Free energy of a sixteen-vertex model on the square lattice

Each edge of the infinite square lattice is empty (0) or carries a bond (1). A vertex has Boltzmann weight 2 with no bond; 1 with one bond; 3 with three bonds; and is otherwise forbidden. Bound κ = lim Z^(1/N), where Z sums these weights on a rectangle of N vertices, with the outgoing edges free. The free energy per vertex is −kT ln κ.

Bounds are rounded outwards (lower ones down, upper ones up), and the gaps between them come from the printed numbers.

Let λₙ and μₙ be the growth factors of Z per row on an open strip and on a cylinder, with rows of n vertices. Building Z column by column instead uses a matrix S that is symmetric, because the weights are mirror symmetric. Rayleigh's principle for S, with half of a strip as trial vector, gives κ^(n−m) ≥ λₙ/λₘ for even m < n, and tr Sⁿ gives κⁿ ≤ μₙ for even n (Calkin–Wilf).

Each growth factor is the top eigenvalue of a transfer matrix T, in which a row stands for the n edges that lead to the next. Rows equivalent under spatial symmetry form one class. Entry (i, j) sums the weights of all rows of class j that can follow one of class i. Rows that are forbidden, or that nothing can follow, are left out.

With no vertices a row is one free edge, so λ₀ = 2.
Strip of 1, on 0, 1: T = [4 4; 4 6], so λ₁ = 5 + √17 ≈ 9.1231.
Strip of 2, on 00, 01, 11: T = [10 12 10; 6 22 12; 10 24 18] has the characteristic factor x³ − 50x² + 336x − 464, so λ₂ ≈ 42.319.
Cylinder of 2, joined both ways round, on 00, 01, 11: T = [6 4 10; 2 16 0; 10 0 18] has the characteristic factor x³ − 40x² + 384x + 16, so μ₂ ≈ 23.915.
Strip of 3, on 000, 001, 010, 011, 101, 111: T = [24 32 12 24 8 28; 16 38 12 46 18 30; 12 24 18 60 28 18; 12 46 30 54 30 36; 8 36 28 60 36 36; 28 60 18 72 36 54] maps (10, 13, 13, 17, 17, 22) to (1972, 2558, 2558, 3328, 3336, 4318), so 3328/17 ≤ λ₃ ≤ 1972/10. Numerically, λ₃ ≈ 196.29.
Cylinder of 3, on 000, 001, 011, 111: T = [14 24 6 28; 8 16 52 0; 2 52 18 36; 28 0 108 0] maps (15, 15, 22, 28) to (1486, 1504, 2214, 2796), so 1486/15 ≤ μ₃ ≤ 2214/22. Numerically, μ₃ ≈ 100.25.
Strip of 4, on 0000, 0001, 0010, 0011, 0101, 0110, 0111, 1001, 1011, 1111: T = [58 76 60 68 36 18 60 26 28 82; 38 98 52 62 50 30 118 48 60 84; 30 52 66 102 54 36 120 14 130 36; 34 62 102 172 84 36 90 24 138 90; 18 50 54 84 136 84 126 36 174 54; 18 60 72 72 168 90 108 82 72 90; 30 118 120 90 126 54 198 84 144 108; 26 96 28 48 72 82 168 90 108 90; 14 60 130 138 174 36 144 54 198 108; 82 168 72 180 108 90 216 90 216 162] maps (20, 26, 26, 34, 34, 34, 44, 34, 44, 57) to (18274, 23740, 23724, 30850, 30902, 30850, 40028, 30946, 40092, 52034), so 30850/34 ≤ λ₄ ≤ 18274/20. Numerically, λ₄ ≈ 910.49.
Cylinder of 4, on 0000, 0001, 0011, 0101, 0111, 1111: T = [34 72 56 20 8 82; 18 68 52 14 160 0; 14 52 172 60 36 90; 10 28 120 100 108 54; 2 160 36 54 288 0; 82 0 360 108 0 162] maps (17, 17, 27, 26, 29, 46) to (7838, 7870, 12510, 12102, 13482, 21374), so 7838/17 ≤ μ₄ ≤ 12102/26. Numerically, μ₄ ≈ 464.21.

Each eigenvalue lies between a Rayleigh quotient and the largest ratio (Tv)ᵢ/vᵢ of a positive vector (Collatz–Wielandt), and what follows uses those enclosures unrounded, or the exact values. The table takes the best m, and gives the least gap so far in ln κ over the estimated entropy, Δ ≈ 0.631 per vertex.
n | m | κ ≥ | κ ≤ | gap/Δ | time
1 | 0 | 4.5615 | – | – | <0.01 s
2 | 0 | 4.5999 | 4.8904 | 9.7% | <0.01 s
3 | 2 | 4.6383 | – | 8.4% | <0.01 s
4 | 2 | 4.6383 | 4.6418 | 0.12% | <0.01 s
5 | 4 | 4.6384 | – | 0.12% | <0.01 s
6 | 4 | 4.638416 | 4.638468 | 0.0018% | <0.01 s
7 | 6 | 4.638416 | – | 0.0018% | <0.01 s
8 | 6 | 4.6384166 | 4.6384178 | 4.1×10⁻⁵% | <0.01 s
9 | 8 | 4.6384166 | – | 4.1×10⁻⁵% | <0.01 s
10 | 8 | 4.638416678 | 4.638416703 | 8.5×10⁻⁷% | <0.01 s

Parity matters here: λ₂/λ₁ = 4.63871 exceeds κ. The trial vector may also weight the states 0, 1 along each side of the strip: (3, 4) lifts √(λ₂/λ₀) from 4.59997 to 4.63802, and (3, 4) lifts √(λ₄/λ₂) from 4.638399913 to 4.638416646.

Altogether 1.5343730748 ≤ ln κ ≤ 1.5343730803. With all weights raised to the powers 1 ∓ 0.0002, μ₁₀ gives κ ≤ 4.637578456 and κ ≤ 4.639255152. As ln κ is convex in that power, chords to κ ≥ 4.638416678 bound its slope, the mean log weight per vertex: 0.90364 ≤ ⟨ln w⟩ ≤ 0.90376. So the entropy has 0.63061 ≤ ln κ − ⟨ln w⟩ ≤ 0.63074.